Proving which of two geometries is lower

Example 1: lithium acetylide with its C2–C3 bond stretched to 1.40 Å, in cc-pVDZ

A. Lithium acetylide (C₂HLi, SMILES [Li]C#C, with its heavy atoms numbered from the left). Its nuclei are fixed at these points, in Å:
Li 0 0 2.091
C2 0 0 0.25
C3 0 0 −0.959
H 0 0 −2.019
We keep 10 electrons in 44 localized RHF/cc-pVDZ orbitals, and freeze 6 core electrons. They are 5 filled, 8 empty valence and 31 outer. Its Hartree–Fock energy is −83.70028 hartree.

B. Lithium acetylide (C₂HLi, SMILES [Li]C#C, with its heavy atoms numbered from the left), with its C2–C3 bond stretched from 1.21 to 1.40 Å. The nuclei that differ from A's are at C3 0 0 −1.151; H 0 0 −2.21. We keep 10 electrons in 44 localized RHF/cc-pVDZ orbitals, and freeze 6 core electrons. They are 5 filled, 8 empty valence and 31 outer. Its Hartree–Fock energy is −83.65069 hartree.

Each has a Hamiltonian H in its orbitals, defined by its integrals rounded to doubles. Let E(A) and E(B) be their lowest singlet energies, in this finite basis and not the continuum. They are in millihartree, each measured from its own Hartree–Fock energy as rounded above. Hartree–Fock means the solution that our iterations reach, which need not be the lowest. Bounds are proved, rounding errors included, and other numbers are only computed. The bounds on each energy are rounded outwards, and their sums and differences come from the printed numbers. A solve can stop short of its optimum, usually by under 0.1 millihartree, so two solves of the same program can differ slightly. We want the change in total energy from A to B, with the nuclei fixed. Hartree–Fock puts it at 49.59, so it is D = 49.59 + E(B) − E(A).

To gauge the correlation, we look at some of the strongest pair excitations, which move both electrons of a filled orbital i to an empty one a. Each couples to Hartree–Fock by K = (ia|ia) and lies Δ above it, so mixing in that one alone changes the energy by Δ/2 − √(Δ²/4 + K²).
A. Pair excitations: πy(C2–C3) → πy*(C2–C3) has K = 129 and Δ = 799, which give −20.3; σ(C3–H) → σ*(C3–H) has K = 156 and Δ = 1864, which give −13.0.
B. Pair excitations: πy(C2–C3) → πy*(C2–C3) has K = 132 and Δ = 604, which give −27.6; σ(C3–H) → σ*(C3–H) has K = 152 and Δ = 1884, which give −12.2.

A lower bound L comes from a semidefinite program that writes H − L as a sum of squares, plus terms that vanish at this electron number and spin. The P, Q and G conditions supply the squares O†O in which O is a sum of terms a_p a_q (P), of terms a†_p a†_q (Q), or of terms a†_p a_q and a constant (G). The T2′ condition supplies (C + u)†(C + u) + (C + v)(C + v)†, whose three-body parts cancel. Here C is a sum of cubic terms a†_p a_q a_r, and u and v are sums of single annihilators. We use the doublet part of T2′, in which C has spin ½ and is a sum of terms E_pq a_r, where E_pq = a†_p↑ a_q↑ + a†_p↓ a_q↓. The dual program minimizes the energy over one- and two-electron density matrices that give the vanishing terms a zero mean and no allowed square a negative one. No real state need have these relaxed density matrices. A square's mean is a quadratic form in its coefficients, so each condition says that this form's matrix has no negative eigenvalue. To write it, we normal-order the terms with respect to Hartree–Fock, and count distinct products of spin-orbital operators as orthonormal.

Upper bounds come from selected-CI trial states. For each energy we try two or more choices of orbitals and starting point, suggested by a rough solve with T2′ in full, and keep the most promising.

Errors don't cancel when we bound each energy separately: a lower bound on D needs lower bounds on the energies that it adds and upper bounds on those that it subtracts. We first compute a series of bounds on each energy, from cheap to costly. To see which of them matter for D, we then start from the cheapest and bring in the others one at a time. Each step goes where the slack is, as judged from the bounds already in use. We estimate each energy as its trial state's plus the second-order perturbation correction, and a bound's slack as its distance from that estimate. If a lower bound passes the estimate, we measure the slack from that bound instead. Where a second-order correction has too many terms to sum, we estimate it from a random sample of them. Until the sign of D is proved, we aim to prove the sign of its present estimate. A lower bound is raised by allowing T2′ on more index triples pqr, with any u and v. Occupied means filled in Hartree–Fock, and outer orbitals are the empty ones beyond the valence shells. We give the lowest eigenvalue of that T2′ matrix at the previous lower bound's relaxed density matrices, in thousandths. A negative eigenvalue is a violation, and any above −0.05 is shown as 0.

We start with the smallest trial states, and the lower bounds from P, Q and G alone:
energy | determinants | in | upper bound | correction | estimate | lower bound
E(A) | 995 | natural orbitals | −220.09 | −67.88 | −287.97 | −344.85
E(B) | 3,000 | natural orbitals | −270.43 | −41.88 | −312.31 | −379.23
So D ≥ 49.59 − 379.23 + 220.09 = −109.55 and D ≤ 49.59 − 270.43 + 344.85 = 124.01, and we estimate D ≈ 25.25.

Step 1, aiming to prove D > 0. The slack that we can reduce is 67.88 above E(A) and 66.92 below E(B).
We take the next trial state for E(A), of about 9,900 determinants. Then E(A) ≤ −263.69, which gains 43.60, and the correction of −22.12 makes the estimate −285.81.
So D ≥ 49.59 − 379.23 + 263.69 = −65.95.

Step 2, aiming to prove D > 0. The slack that we can reduce is 22.12 above E(A) and 66.92 below E(B).
We take the next lower bound on E(B), which allows T2′ on the 3050 triples with at least two indices occupied, where the lowest eigenvalue is −20.7. Then E(B) ≥ −357.99, which gains 21.24.
So D ≥ 49.59 − 357.99 + 263.69 = −44.71.

Step 3, aiming to prove D > 0. The slack that we can reduce is 22.12 above E(A) and 45.68 below E(B).
We take the next lower bound on E(B), which allows T2′ on the 17914 triples with at most one outer index, where the lowest eigenvalue is −15.4. Then E(B) ≥ −325.42, which gains 32.57.
So D ≥ 49.59 − 325.42 + 263.69 = −12.14.

Step 4, aiming to prove D > 0. The slack that we can reduce is 22.12 above E(A) and 13.11 below E(B).
We take the next trial state for E(A), of about 99,000 determinants. Then E(A) ≤ −275.95, which gains 12.26, and the correction of −8.32 makes the estimate −284.27.
So D ≥ 49.59 − 325.42 + 275.95 = 0.12.

That proves that A lies below B. We go on to narrow the interval.

Step 5. The slack that we can reduce is 60.58 below E(A), 8.32 above E(A), 13.11 below E(B) and 41.88 above E(B).
We take the next lower bound on E(A), which allows T2′ on the 3050 triples with at least two indices occupied, where the lowest eigenvalue is −16.6. Then E(A) ≥ −321.62, which gains 23.23.
So D ≤ 49.59 − 270.43 + 321.62 = 100.78.

Step 6. The slack that we can reduce is 37.35 below E(A), 8.32 above E(A), 13.11 below E(B) and 41.88 above E(B).
We take the next trial state for E(B), of about 60,000 determinants. Then E(B) ≤ −299.31, which gains 28.88, and the correction of −13.67 makes the estimate −312.98.
So D ≤ 49.59 − 299.31 + 321.62 = 71.90.

Step 7. The slack that we can reduce is 37.35 below E(A), 8.32 above E(A), 12.44 below E(B) and 13.67 above E(B).
We take the next lower bound on E(A), which allows T2′ on the 17914 triples with at most one outer index, where the lowest eigenvalue is −11.1. Then E(A) ≥ −295.70, which gains 25.92.
So D ≤ 49.59 − 299.31 + 295.70 = 45.98.

Step 8. The slack that we can reduce is 11.43 below E(A), 8.32 above E(A), 12.44 below E(B) and 13.67 above E(B).
We take the next trial state for E(B), of about 300,000 determinants. Then E(B) ≤ −306.17, which gains 6.86, and the correction of −5.65 makes the estimate −311.82.
So D ≤ 49.59 − 306.17 + 295.70 = 39.12.

Step 9. The slack that we can reduce is 11.43 below E(A), 8.32 above E(A), 13.60 below E(B) and 5.65 above E(B).
We take the next lower bound on E(B), which allows T2′ on all 85184 triples, where the lowest eigenvalue is −4.2. Then E(B) ≥ −314.59, which gains 10.83.
So D ≥ 49.59 − 314.59 + 275.95 = 10.95.

Step 10. The slack that we can reduce is 11.43 below E(A), 8.32 above E(A) and 5.65 above E(B).
We take the next lower bound on E(A), which allows T2′ on all 85184 triples, where the lowest eigenvalue is −3.8. Then E(A) ≥ −285.81, which gains 9.89.
So D ≤ 49.59 − 306.17 + 285.81 = 29.23.

Step 11. The slack that we can reduce is 8.32 above E(A) and 5.65 above E(B).
We take the next trial state for E(A), of about 500,000 determinants. Then E(A) ≤ −280.66, which gains 4.71, and the correction of −3.25 makes the estimate −283.91.
So D ≥ 49.59 − 314.59 + 280.66 = 15.66.

Step 12. The slack that we can reduce is 3.25 above E(A) and 5.65 above E(B).
We take the next trial state for E(B), of about 2.1 million determinants. Then E(B) ≤ −310.29, which gains 4.12, and the correction of −1.66 makes the estimate −311.95.
So D ≤ 49.59 − 310.29 + 285.81 = 25.11.

Step 13. The slack that we can reduce is 3.25 above E(A).
We take the next trial state for E(A), of about 2.1 million determinants. Then E(A) ≤ −282.65, which gains 1.99, and the correction of −1.23 makes the estimate −283.88.
So D ≥ 49.59 − 314.59 + 282.65 = 17.65.

In the end 17.65 ≤ D ≤ 25.11, which is about 11.1 to 15.8 kcal/mol. The estimated slack that remains is 4.57 in the lower bounds and 2.89 in the upper bounds.

Example 2: ethylene beside borane, 2.80 Å apart (singlet), in 3-21G

The definitions and methods carry over from above, with every symbol now referring to this example.

A. Ethylene beside borane, stacked in parallel 4.50 Å apart (atoms 1 to 6 are the first one's). Its nuclei are fixed at these points, in Å:
C1 −1.5 0 0.658
C2 −1.5 0 −0.658
H3 −1.5 0.914 1.229
H4 −1.5 −0.914 1.229
H5 −1.5 −0.914 −1.229
H6 −1.5 0.914 −1.229
B 3 0 0
H8 3 1.164 0
H9 3 −0.582 −1.008
H10 3 −0.582 1.008
We keep 18 electrons in 38 localized RHF/3-21G orbitals, and freeze 6 core electrons. They are 9 filled, 10 empty valence and 19 outer. Its Hartree–Fock energy is −103.83841 hartree.

B. Ethylene beside borane, stacked in parallel 2.80 Å apart (atoms 1 to 6 are the first one's). The nuclei that differ from A's are at B 1.3 0 0; H8 1.3 1.164 0; H9 1.3 −0.582 −1.008; H10 1.3 −0.582 1.008. We keep 18 electrons in 38 localized RHF/3-21G orbitals, and freeze 6 core electrons. They are 9 filled, 10 empty valence and 19 outer. Its Hartree–Fock energy is −103.84419 hartree.

Let E(A) and E(B) be their lowest singlet energies, in this finite basis and not the continuum. They are in millihartree, each measured from its own Hartree–Fock energy as rounded above. We want the change in total energy from A to B, with the nuclei fixed. Hartree–Fock puts it at −5.78, so it is D = −5.78 + E(B) − E(A).

A. Pair excitations: πx(C1–C2) → πx*(C1–C2) has K = 139 and Δ = 654, which give −28.3; σ(C2–H5) → σ*(C2–H5) has K = 158 and Δ = 1783, which give −13.9.
B. Pair excitations: π(C1–C2) → π*(C1–C2) has K = 136 and Δ = 671, which give −26.5; σ(C2–H5) → σ*(C2–H5) has K = 158 and Δ = 1784, which give −13.9.

We start with the smallest trial states, and the lower bounds from P, Q and G alone:
energy | determinants | in | upper bound | correction | estimate | lower bound
E(A) | 997 | natural orbitals | −224.91 | −52.27 | −277.18 | −352.54
E(B) | 2,000 | localized orbitals | −244.25 | −36.06 | −280.31 | −365.30
So D ≥ −5.78 − 365.30 + 224.91 = −146.17 and D ≤ −5.78 − 244.25 + 352.54 = 102.51, and we estimate D ≈ −8.91.

Step 1, aiming to prove D < 0. The slack that we can reduce is 75.36 below E(A) and 36.06 above E(B).
We take the next lower bound on E(A), which allows T2′ on the 3078 triples with q and r occupied, where the lowest eigenvalue is −15.4. Then E(A) ≥ −325.43, which gains 27.11.
So D ≤ −5.78 − 244.25 + 325.43 = 75.40.

Step 2, aiming to prove D < 0. The slack that we can reduce is 48.25 below E(A) and 36.06 above E(B).
We take the next lower bound on E(A), which allows T2′ on the 22914 triples with q or r occupied, where the lowest eigenvalue is −14.5. Then E(A) ≥ −293.73, which gains 31.70.
So D ≤ −5.78 − 244.25 + 293.73 = 43.70.

Step 3, aiming to prove D < 0. The slack that we can reduce is 16.55 below E(A) and 36.06 above E(B).
We take the next trial state for E(B), of about 10,000 determinants. Then E(B) ≤ −264.88, which gains 20.63, and the correction of −19.98 makes the estimate −284.86.
So D ≤ −5.78 − 264.88 + 293.73 = 23.07.

Step 4, aiming to prove D < 0. The slack that we can reduce is 16.55 below E(A) and 19.98 above E(B).
We take the next trial state for E(B), of about 200,000 determinants. Then E(B) ≤ −279.43, which gains 14.55, and the correction of −6.74 makes the estimate −286.17.
So D ≤ −5.78 − 279.43 + 293.73 = 8.52.

Step 5, aiming to prove D < 0. The slack that we can reduce is 16.55 below E(A) and 6.74 above E(B).
We take the next lower bound on E(A), which allows T2′ on all 54872 triples, where the lowest eigenvalue is −3.4. Then E(A) ≥ −284.96, which gains 8.77.
So D ≤ −5.78 − 279.43 + 284.96 = −0.25.

That proves that B lies below A. We go on to narrow the interval.

Step 6. The slack that we can reduce is 52.27 above E(A), 79.13 below E(B) and 6.74 above E(B).
We take the next lower bound on E(B), which allows T2′ on the 3078 triples with q and r occupied, where the lowest eigenvalue is −20.9. Then E(B) ≥ −333.25, which gains 32.05.
So D ≥ −5.78 − 333.25 + 224.91 = −114.12.

Step 7. The slack that we can reduce is 52.27 above E(A), 47.08 below E(B) and 6.74 above E(B).
We take the next trial state for E(A), of about 10,000 determinants. Then E(A) ≤ −262.34, which gains 37.43, and the correction of −21.99 makes the estimate −284.33.
So D ≥ −5.78 − 333.25 + 262.34 = −76.69.

Step 8. The slack that we can reduce is 21.99 above E(A), 47.08 below E(B) and 6.74 above E(B).
We take the next lower bound on E(B), which allows T2′ on the 22914 triples with q or r occupied, where the lowest eigenvalue is −16.0. Then E(B) ≥ −298.38, which gains 34.87.
So D ≥ −5.78 − 298.38 + 262.34 = −41.82.

Step 9. The slack that we can reduce is 21.99 above E(A), 12.21 below E(B) and 6.74 above E(B).
We take the next trial state for E(A), of about 200,000 determinants. Then E(A) ≤ −276.23, which gains 13.89, and the correction of −6.43 makes the estimate −282.66.
So D ≥ −5.78 − 298.38 + 276.23 = −27.93.

Step 10. The slack that we can reduce is 6.43 above E(A), 12.21 below E(B) and 6.74 above E(B).
We take the next lower bound on E(B), which allows T2′ on all 54872 triples, where the lowest eigenvalue is −3.3. Then E(B) ≥ −288.35, which gains 10.03.
So D ≥ −5.78 − 288.35 + 276.23 = −17.90.

Step 11. The slack that we can reduce is 6.43 above E(A) and 6.74 above E(B).
We take the next trial state for E(B), of about 2.2 million determinants. Then E(B) ≤ −283.87, which gains 4.44, and the correction of −1.99 makes the estimate −285.86.
So D ≤ −5.78 − 283.87 + 284.96 = −4.69.

Step 12. The slack that we can reduce is 6.43 above E(A).
We take the next trial state for E(A), of about 3 million determinants. Then E(A) ≤ −281.78, which gains 5.55, and the correction of −1.50 makes the estimate −283.28.
So D ≥ −5.78 − 288.35 + 281.78 = −12.35.

In the end −12.35 ≤ D ≤ −4.69, which is about −7.7 to −2.9 kcal/mol. The estimated slack that remains is 4.17 in the lower bounds and 3.49 in the upper bounds.

Example 3: the anion CH₂NO⁻ (SMILES [NH-]C=O) with its N–C bond stretched to 1.45 Å, in 6-31G

The definitions and methods carry over from above, with every symbol now referring to this example.

A. The anion CH₂NO⁻ (SMILES [NH-]C=O). Its nuclei are fixed at these points, in Å:
N −0.084 1.179 0
C 0.353 −0.041 0
O −0.238 −1.14 0
H4 −1.113 1.175 0
H5 1.49 −0.057 0
We keep 18 electrons in 28 localized RHF/6-31G orbitals, and freeze 6 core electrons. They are 9 filled, 5 empty valence and 14 outer. Its Hartree–Fock energy is −168.23792 hartree.

B. The anion CH₂NO⁻ (SMILES [NH-]C=O), with its N–C bond stretched from 1.30 to 1.45 Å. The nuclei that differ from A's are at N −0.136 1.324 0; H4 −1.165 1.321 0. We keep 18 electrons in 28 localized RHF/6-31G orbitals, and freeze 6 core electrons. They are 9 filled, 5 empty valence and 14 outer. Its Hartree–Fock energy is −168.22159 hartree.

Let E(A) and E(B) be their lowest singlet energies, in this finite basis and not the continuum. They are in millihartree, each measured from its own Hartree–Fock energy as rounded above. We want the change in total energy from A to B, with the nuclei fixed. Hartree–Fock puts it at 16.33, so it is D = 16.33 + E(B) − E(A).

A. Pair excitations: σ(N–H4) → σ*(N–H4) has K = 174 and Δ = 1796, which give −16.7; σ(C–H5) → σ*(C–H5) has K = 156 and Δ = 1668, which give −14.5.
B. Pair excitations: σ(N–H4) → σ*(N–H4) has K = 173 and Δ = 1809, which give −16.4; σ(C–H5) → σ*(C–H5) has K = 157 and Δ = 1664, which give −14.7.

We start with the smallest trial states, and the lower bounds from P, Q and G alone:
energy | determinants | in | upper bound | correction | estimate | lower bound
E(A) | 1,000 | localized orbitals | −258.67 | −81.91 | −340.58 | −447.57
E(B) | 3,000 | localized orbitals | −302.09 | −50.71 | −352.80 | −461.46
So D ≥ 16.33 − 461.46 + 258.67 = −186.46 and D ≤ 16.33 − 302.09 + 447.57 = 161.81, and we estimate D ≈ 4.11.

Step 1, aiming to prove D > 0. The slack that we can reduce is 81.91 above E(A) and 108.66 below E(B).
We take the next lower bound on E(B), which allows T2′ on the 5346 triples with at least two indices occupied, where the lowest eigenvalue is −31.1. Then E(B) ≥ −409.61, which gains 51.85.
So D ≥ 16.33 − 409.61 + 258.67 = −134.61.

Step 2, aiming to prove D > 0. The slack that we can reduce is 81.91 above E(A) and 56.81 below E(B).
We take the next trial state for E(A), of about 20,000 determinants. Then E(A) ≤ −319.92, which gains 61.25, and the correction of −24.30 makes the estimate −344.22.
So D ≥ 16.33 − 409.61 + 319.92 = −73.36.

Step 3, aiming to prove D > 0. The slack that we can reduce is 24.30 above E(A) and 56.81 below E(B).
We take the next lower bound on E(B), which allows T2′ on the 11844 triples with q or r occupied, where the lowest eigenvalue is −8.4. Then E(B) ≥ −377.55, which gains 32.06.
So D ≥ 16.33 − 377.55 + 319.92 = −41.30.

Step 4, aiming to prove D > 0. The slack that we can reduce is 24.30 above E(A) and 24.75 below E(B).
We take the next lower bound on E(B), which allows T2′ on all 21952 triples, where the lowest eigenvalue is −5.3. Then E(B) ≥ −362.51, which gains 15.04.
So D ≥ 16.33 − 362.51 + 319.92 = −26.26.

Step 5, aiming to prove D > 0. The slack that we can reduce is 24.30 above E(A).
We take the next trial state for E(A), of about 100,000 determinants. Then E(A) ≤ −330.85, which gains 10.93, and the correction of −14.68 makes the estimate −345.53.
So D ≥ 16.33 − 362.51 + 330.85 = −15.33.

Step 6, aiming to prove D > 0. The slack that we can reduce is 14.68 above E(A).
We take the next trial state for E(A), of about 2 million determinants. Then E(A) ≤ −342.29, which gains 11.44, and the correction of −3.90 makes the estimate −346.19.
So D ≥ 16.33 − 362.51 + 342.29 = −3.89.

We have no more bounds that could help to prove D > 0. We narrow the interval from its other side.

Step 7. The slack that we can reduce is 101.38 below E(A) and 50.71 above E(B).
We take the next lower bound on E(A), which allows T2′ on the 5346 triples with at least two indices occupied, where the lowest eigenvalue is −30.5. Then E(A) ≥ −393.12, which gains 54.45.
So D ≤ 16.33 − 302.09 + 393.12 = 107.36.

Step 8. The slack that we can reduce is 46.93 below E(A) and 50.71 above E(B).
We take the next trial state for E(B), of about 30,000 determinants. Then E(B) ≤ −333.96, which gains 31.87, and the correction of −22.88 makes the estimate −356.84.
So D ≤ 16.33 − 333.96 + 393.12 = 75.49.

Step 9. The slack that we can reduce is 46.93 below E(A) and 22.88 above E(B).
We take the next lower bound on E(A), which allows T2′ on the 11844 triples with q or r occupied, where the lowest eigenvalue is −7.4. Then E(A) ≥ −363.28, which gains 29.84.
So D ≤ 16.33 − 333.96 + 363.28 = 45.65.

Step 10. The slack that we can reduce is 17.09 below E(A) and 22.88 above E(B).
We take the next trial state for E(B), of about 150,000 determinants. Then E(B) ≤ −344.46, which gains 10.50, and the correction of −13.61 makes the estimate −358.07.
So D ≤ 16.33 − 344.46 + 363.28 = 35.15.

Step 11. The slack that we can reduce is 17.09 below E(A) and 13.61 above E(B).
We take the next lower bound on E(A), which allows T2′ on all 21952 triples, where the lowest eigenvalue is −4.6. Then E(A) ≥ −349.70, which gains 13.58.
So D ≤ 16.33 − 344.46 + 349.70 = 21.57.

Step 12. The slack that we can reduce is 13.61 above E(B).
We take the next trial state for E(B), of about 750,000 determinants. Then E(B) ≤ −351.53, which gains 7.07, and the correction of −7.36 makes the estimate −358.89.
So D ≤ 16.33 − 351.53 + 349.70 = 14.50.

Step 13. The slack that we can reduce is 7.36 above E(B).
We take the next trial state for E(B), of about 2.4 million determinants. Then E(B) ≤ −354.88, which gains 3.35, and the correction of −3.92 makes the estimate −358.80.
So D ≤ 16.33 − 354.88 + 349.70 = 11.15.

In the end −3.89 ≤ D ≤ 11.15, which is about −2.4 to 7.0 kcal/mol, and its sign stays unproved. The estimated slack that remains is 7.22 in the lower bounds and 7.82 in the upper bounds.

Example 4: fulminic acid with its N–C–H angle at 75°, in 6-31G

The definitions and methods carry over from above, with every symbol now referring to this example.

A. Fulminic acid (CHNO, SMILES C#[N+][O-]), with its N–C–H angle set to 180°. Its nuclei are fixed at these points, in Å:
C 0.888 −0.757 0
N 0.011 −0.009 0
O −0.886 0.755 0
H 1.682 −1.433 0
We keep 16 electrons in 26 localized RHF/6-31G orbitals, and freeze 6 core electrons. They are 8 filled, 5 empty valence and 13 outer. Its Hartree–Fock energy is −167.53629 hartree.

B. Fulminic acid (CHNO, SMILES C#[N+][O-]), with its N–C–H angle set to 75°. The nuclei that differ from A's are at H 1.336 0.184 0. We keep 16 electrons in 26 localized RHF/6-31G orbitals, and freeze 6 core electrons. They are 8 filled, 5 empty valence and 13 outer. Its Hartree–Fock energy is −167.42809 hartree.

Let E(A) and E(B) be their lowest singlet energies, in this finite basis and not the continuum. They are in millihartree, each measured from its own Hartree–Fock energy as rounded above. We want the change in total energy from A to B, with the nuclei fixed. Hartree–Fock puts it at 108.20, so it is D = 108.20 + E(B) − E(A).

A. Pair excitations: πz(C–N) → πz*(C–N–O) has K = 148 and Δ = 954, which give −22.4; σ(N–O) → σ*(N–O) has K = 201 and Δ = 3008, which give −13.4.
B. Pair excitations: πz(C–N) → πz*(C–N) has K = 141 and Δ = 1075, which give −18.2; σ(N–O) → σ*(N–O) has K = 201 and Δ = 3031, which give −13.3.

We start with the smallest trial states, and the lower bounds from P, Q and G alone:
energy | determinants | in | upper bound | correction | estimate | lower bound
E(A) | 997 | localized orbitals | −279.37 | −87.00 | −366.37 | −452.54
E(B) | 998 | localized orbitals | −265.68 | −83.21 | −348.89 | −462.11
So D ≥ 108.20 − 462.11 + 279.37 = −74.54 and D ≤ 108.20 − 265.68 + 452.54 = 295.06, and we estimate D ≈ 125.68.

Step 1, aiming to prove D > 0. The slack that we can reduce is 87.00 above E(A) and 113.22 below E(B).
We take the next lower bound on E(B), which allows T2′ on the 3968 triples with at least two indices occupied, where the lowest eigenvalue is −35.0. Then E(B) ≥ −415.85, which gains 46.26.
So D ≥ 108.20 − 415.85 + 279.37 = −28.28.

Step 2, aiming to prove D > 0. The slack that we can reduce is 87.00 above E(A) and 66.96 below E(B).
We take the next trial state for E(A), of about 5,000 determinants. Then E(A) ≤ −323.95, which gains 44.58, and the correction of −33.11 makes the estimate −357.06.
So D ≥ 108.20 − 415.85 + 323.95 = 16.30.

That proves that A lies below B. We go on to narrow the interval.

Step 3. The slack that we can reduce is 95.48 below E(A), 33.11 above E(A), 66.96 below E(B) and 83.21 above E(B).
We take the next lower bound on E(A), which allows T2′ on the 3968 triples with at least two indices occupied, where the lowest eigenvalue is −27.0. Then E(A) ≥ −411.68, which gains 40.86.
So D ≤ 108.20 − 265.68 + 411.68 = 254.20.

Step 4. The slack that we can reduce is 54.62 below E(A), 33.11 above E(A), 66.96 below E(B) and 83.21 above E(B).
We take the next trial state for E(B), of about 5,000 determinants. Then E(B) ≤ −313.78, which gains 48.10, and the correction of −39.84 makes the estimate −353.62.
So D ≤ 108.20 − 313.78 + 411.68 = 206.10.

Step 5. The slack that we can reduce is 54.62 below E(A), 33.11 above E(A), 62.23 below E(B) and 39.84 above E(B).
We take the next lower bound on E(B), which allows T2′ on the 9152 triples with q or r occupied, where the lowest eigenvalue is −9.4. Then E(B) ≥ −380.57, which gains 35.28.
So D ≥ 108.20 − 380.57 + 323.95 = 51.58.

Step 6. The slack that we can reduce is 54.62 below E(A), 33.11 above E(A), 26.95 below E(B) and 39.84 above E(B).
We take the next lower bound on E(A), which allows T2′ on the 9152 triples with q or r occupied, where the lowest eigenvalue is −7.1. Then E(A) ≥ −379.89, which gains 31.79.
So D ≤ 108.20 − 313.78 + 379.89 = 174.31.

Step 7. The slack that we can reduce is 22.83 below E(A), 33.11 above E(A), 26.95 below E(B) and 39.84 above E(B).
We take the next trial state for E(B), of about 50,000 determinants. Then E(B) ≤ −339.94, which gains 26.16, and the correction of −17.67 makes the estimate −357.61.
So D ≤ 108.20 − 339.94 + 379.89 = 148.15.

Step 8. The slack that we can reduce is 22.83 below E(A), 33.11 above E(A), 22.96 below E(B) and 17.67 above E(B).
We take the next trial state for E(A), of about 100,000 determinants. Then E(A) ≤ −350.24, which gains 26.29, and the correction of −10.22 makes the estimate −360.46.
So D ≥ 108.20 − 380.57 + 350.24 = 77.87.

Step 9. The slack that we can reduce is 19.43 below E(A), 10.22 above E(A), 22.96 below E(B) and 17.67 above E(B).
We take the next lower bound on E(B), which allows T2′ on all 17576 triples, where the lowest eigenvalue is −5.8. Then E(B) ≥ −363.90, which gains 16.67.
So D ≥ 108.20 − 363.90 + 350.24 = 94.54.

Step 10. The slack that we can reduce is 19.43 below E(A), 10.22 above E(A) and 17.67 above E(B).
We take the next lower bound on E(A), which allows T2′ on all 17576 triples, where the lowest eigenvalue is −4.6. Then E(A) ≥ −365.07, which gains 14.82.
So D ≤ 108.20 − 339.94 + 365.07 = 133.33.

Step 11. The slack that we can reduce is 10.22 above E(A) and 17.67 above E(B).
We take the next trial state for E(B), of about 500,000 determinants. Then E(B) ≤ −352.61, which gains 12.67, and the correction of −6.67 makes the estimate −359.28.
So D ≤ 108.20 − 352.61 + 365.07 = 120.66.

Step 12. The slack that we can reduce is 10.22 above E(A) and 6.67 above E(B).
We take the next trial state for E(A), of about 1 million determinants. Then E(A) ≤ −358.09, which gains 7.85, and the correction of −3.41 makes the estimate −361.50.
So D ≥ 108.20 − 363.90 + 358.09 = 102.39.

Step 13. The slack that we can reduce is 3.41 above E(A) and 6.67 above E(B).
We take the next trial state for E(B), of about 2.2 million determinants. Then E(B) ≤ −356.76, which gains 4.15, and the correction of −3.04 makes the estimate −359.80.
So D ≤ 108.20 − 356.76 + 365.07 = 116.51.

Step 14. The slack that we can reduce is 3.41 above E(A).
We take the next trial state for E(A), of about 2.6 million determinants. Then E(A) ≤ −359.62, which gains 1.53, and the correction of −1.94 makes the estimate −361.56.
So D ≥ 108.20 − 363.90 + 359.62 = 103.92.

In the end 103.92 ≤ D ≤ 116.51, which is about 65.2 to 73.1 kcal/mol. The estimated slack that remains is 7.61 in the lower bounds and 4.98 in the upper bounds.